An electron in a layer with image forces, an electric field and a Robin wall: Temple and Lehmann bounds

In effective atomic units, H = −½ d²/dz² − 0.25/z + 20z acts in the 1D continuum region 0 < z < 1, with ψ = 0 at z = 0 and ∂ψ/∂z = ½ψ at z = 1. The 1/z term is the attraction to an image charge. The electric force is 20, towards the left wall. Enclose E, the second level.

Bounds, including intermediate ones, are rounded outwards (lower ones down, upper ones up). Gaps and percentages come from the printed numbers.

If E < ρ ≤ E₃, the third level, then (H − E)(H − ρ) ≥ 0. That gives Temple's E ≥ ⟨H⟩ − variance/(ρ − ⟨H⟩) whenever ⟨H⟩ < ρ. A polynomial with two nodes whose local energy Hψ/ψ is proved to exceed 39.9 shows that E₃ does too. Rounding down, take ρ = 39.

Put z = x and write ψ = f(x). On 0 < x < 1,
  Hf = [−2x f″ − (1 − 80x²)f]/(4x).
The measure is dx, and f needs f(0) = 0 and f′(1) = ½f(1). The first three basis functions are
  f₁ = 3x − x²,  Hf₁ = 1/4 + (1/4)x + 60x² − 20x³
  f₂ = 5x² − 3x³,  Hf₂ = −5 + (31/4)x + (3/4)x² + 100x³ − 60x⁴
  f₃ = 7x³ − 5x⁴,  Hf₃ = −21x + (113/4)x² + (5/4)x³ + 140x⁴ − 100x⁵
i, j | ⟨fᵢ, fⱼ⟩ | ⟨fᵢ, Hfⱼ⟩ | ⟨Hfᵢ, Hfⱼ⟩
1, 1 | 17/10 | 397/16 | 131137/336
1, 2 | 29/20 | 6243/280 | 71491/192
2, 2 | 9/7 | 11731/560 | 1251613/3360
1, 3 | 131/105 | 33553/1680 | 705529/2016
2, 3 | 191/168 | 676/35 | 1032589/2880
3, 3 | 37/36 | 184393/10080 | 6617179/18480

The 2×2 secular equation 26096ε² − 895048ε + 7102049 = 0 has roots 12.465 and 21.834 (rounded up), so E ≤ 21.834. Lehmann's vector, which maximizes the Temple bound, is near
  f = 3f₁ − 4f₂ = 9x − 23x² + 12x³,
  Hf = 83/4 − (121/4)x + 177x² − 460x³ + 240x⁴,
with ⟨H⟩ = 13087/600 ≈ 21.8117 and variance 24.784. Subtracting 24.784/17.188 ≈ 1.4419 gives E ≥ 20.36.
The 3×3 secular equation ε³ − 76.3678ε² + 1713.10ε − 11423.7 ≈ 0 has roots 12.461, 21.743 and 42.165 (rounded up), so E ≤ 21.743. Lehmann's vector is near
  f = 3f₁ − f₂ − 4f₃ = 9x − 8x² − 25x³ + 20x⁴,
  Hf = 23/4 + 77x + (265/4)x² − 165x³ − 500x⁴ + 400x⁵,
with ⟨H⟩ = 197455/8776 ≈ 22.499 and variance 24.80. Subtracting 24.80/16.50 ≈ 1.503 gives E ≥ 20.99.

More polynomials close the gap, which is given relative to Δ = E₃ − E ≈ 18.5:
functions | Ritz upper | Temple with Ritz's vector | Lehmann lower | gap/Δ | seconds
2 | 21.9 | 20.3 | 20.3 | 0.086 | 0.003
3 | 21.75 | 19.52 | 21.07 | 0.037 | 0.003
4 | 21.488 | 21.307 | 21.449 | 0.0021 | 0.005
5 | 21.4645 | 21.4425 | 21.4573 | 3.9e-4 | 0.006
7 | 21.463918 | 21.463831 | 21.463865 | 2.9e-6 | 0.009
9 | 21.46391453 | 21.46391242 | 21.46391368 | 4.6e-8 | 0.01

At ρ = 39, raising the lower bound from 21.07 to 21.46391368 closes 58% of the 3-function gap.

Local-energy bounds on the same level with ∂ψ/∂z = −σψ at z = 1:
σ | lower | upper
0 | 22.127 | 22.128
1 | 23.235 | 23.236
10 | 27.017 | 27.018
∞ (ψ = 0) | 29.209 | 29.210